The best order of 6 unequal ions in a quartic well

6 classical particles move on the x axis: 2 of kind A (charge q = 3, trap energy 0.75x⁴), 2 of kind B (charge q = 4, trap energy x⁴), 1 of kind C (charge q = 6, trap energy 1.5x⁴) and 1 of kind D (charge q = 9, trap energy 2.25x⁴). A pair at distance r adds qq′/r. Find the order in the ground state, and enclose its energy E₀.

Bounds, including the cost of other orders, are rounded outwards (lower ones down, upper ones up), and the closest rival's energy down and its slack up. Percentages come from the printed bounds.

In a fixed order each pair energy is convex in x′ − x, so it lies above its tangent at trial positions, a constant force qq′/r². The particles then decouple. With G the net force on one from the others, minimizing qx⁴/4 − Gx gives E ≥ E_trial − Σ [qx⁴/4 − Gx + ¾(G⁴/q)^(1/3)] for that whole order. Take ACBBDA at −2.287, −1.476, −0.585, 0.236, 1.316, 2.276. For each later particle, a row gives the distance, the pair energy and the force on that particle.
A₁ | 0.811, 22.19482, 27.3672 | 1.702, 7.05053, 4.1425 | 2.523, 4.75624, 1.8852 | 3.603, 7.49376, 2.0799 | 4.563, 1.97239, 0.4323
C₂ | 0.891, 26.93603, 30.2312 | 1.712, 14.01869, 8.1885 | 2.792, 19.34097, 6.9273 | 3.752, 4.79744, 1.2786
B₃ | 0.821, 19.48843, 23.7374 | 1.901, 18.9374, 9.9618 | 2.861, 4.19434, 1.466
B₄ | 1.08, 33.33333, 30.8642 | 2.04, 5.88235, 2.8835
D₅ | 0.96, 28.125, 29.2969
particle | G | qx³ | slack
A₁ | −35.9071 | −35.8856 | 4.9×10⁻⁶
C₂ | −19.2584 | −19.2935 | 1.6×10⁻⁵
B₃ | −0.7915 | −0.8008 | 1.1×10⁻⁵
B₄ | 0.0634 | 0.0526 | 8.4×10⁻⁵
D₅ | 20.5363 | 20.5121 | 6.3×10⁻⁶
A₆ | 35.3573 | 35.3702 | 1.8×10⁻⁶
The rows' pair energies sum to 43.46774 + 65.09313 + 42.62017 + 39.21568 + 28.125, and the trap adds 54.63123. The minimum for ACBBDA is therefore in [273.15282, 273.15296].

trial for ACBBDA | lower | upper | gap/E₀
equal spacing 0.9 from −2.35, matched to the equilibrium | 238 | 276 | 14%
equilibrium rounded to 0.1 | 271.4 | 273.3 | 0.70%
equilibrium rounded to 0.01 | 273.089 | 273.158 | 0.025%
equilibrium rounded to 0.001 | 273.15282 | 273.15296 | 5.1×10⁻⁵%

The closest rival, ADABCB, taken at −2.277, −1.319, −0.328, 0.42, 1.32, 2.192, has the unbalanced forces −0.014, 0.001, 0.003, −0.02, 0.039, −0.06, so it can't go below its energy less its slack, 273.2004 − 0.0002 = 273.2002. Certifying all 90 orders (up to reflection) at their equilibria, in interval arithmetic, took 0.1 s. The table has the lowest 14 and the highest two.
rank | order | spacings | E, at least
1 | ACBBDA | 0.81, 0.89, 0.82, 1.08, 0.96 | 273.15293
2 | ADABCB | 0.96, 0.99, 0.75, 0.90, 0.87 | 273.2004
3 | ADBACB | 0.96, 1.07, 0.74, 0.82, 0.87 | 273.334
4 | ADABBC | 0.95, 0.98, 0.74, 0.77, 0.86 | 273.599
5 | ACBADB | 0.81, 0.89, 0.75, 1.00, 1.02 | 273.601
6 | ACBABD | 0.80, 0.87, 0.72, 0.72, 1.02 | 273.651
7 | ACBBAD | 0.80, 0.87, 0.79, 0.72, 0.94 | 273.652
8 | ACABBD | 0.80, 0.80, 0.72, 0.80, 1.03 | 273.731
9 | ADBABC | 0.95, 1.06, 0.73, 0.70, 0.86 | 273.794
10 | ACABDB | 0.81, 0.81, 0.74, 1.09, 1.02 | 273.805
11 | BCAADB | 0.87, 0.82, 0.67, 1.00, 1.02 | 273.813
12 | BCABAD | 0.86, 0.81, 0.72, 0.72, 0.94 | 273.889
13 | BCBAAD | 0.86, 0.88, 0.72, 0.65, 0.94 | 273.906
14 | ABCBDA | 0.70, 0.87, 0.95, 1.09, 0.96 | 273.915
89 | AABDBC | 0.62, 0.68, 1.07, 1.08, 0.88 | 277.28
90 | BAADBC | 0.68, 0.62, 0.98, 1.07, 0.88 | 277.36
The first equilibrium's energy is at most 273.15294. So 273.15293 ≤ E₀ ≤ 273.15294, and the ground state is ACBBDA. Any inequivalent order costs at least 0.047 more, about 0.017% of E₀.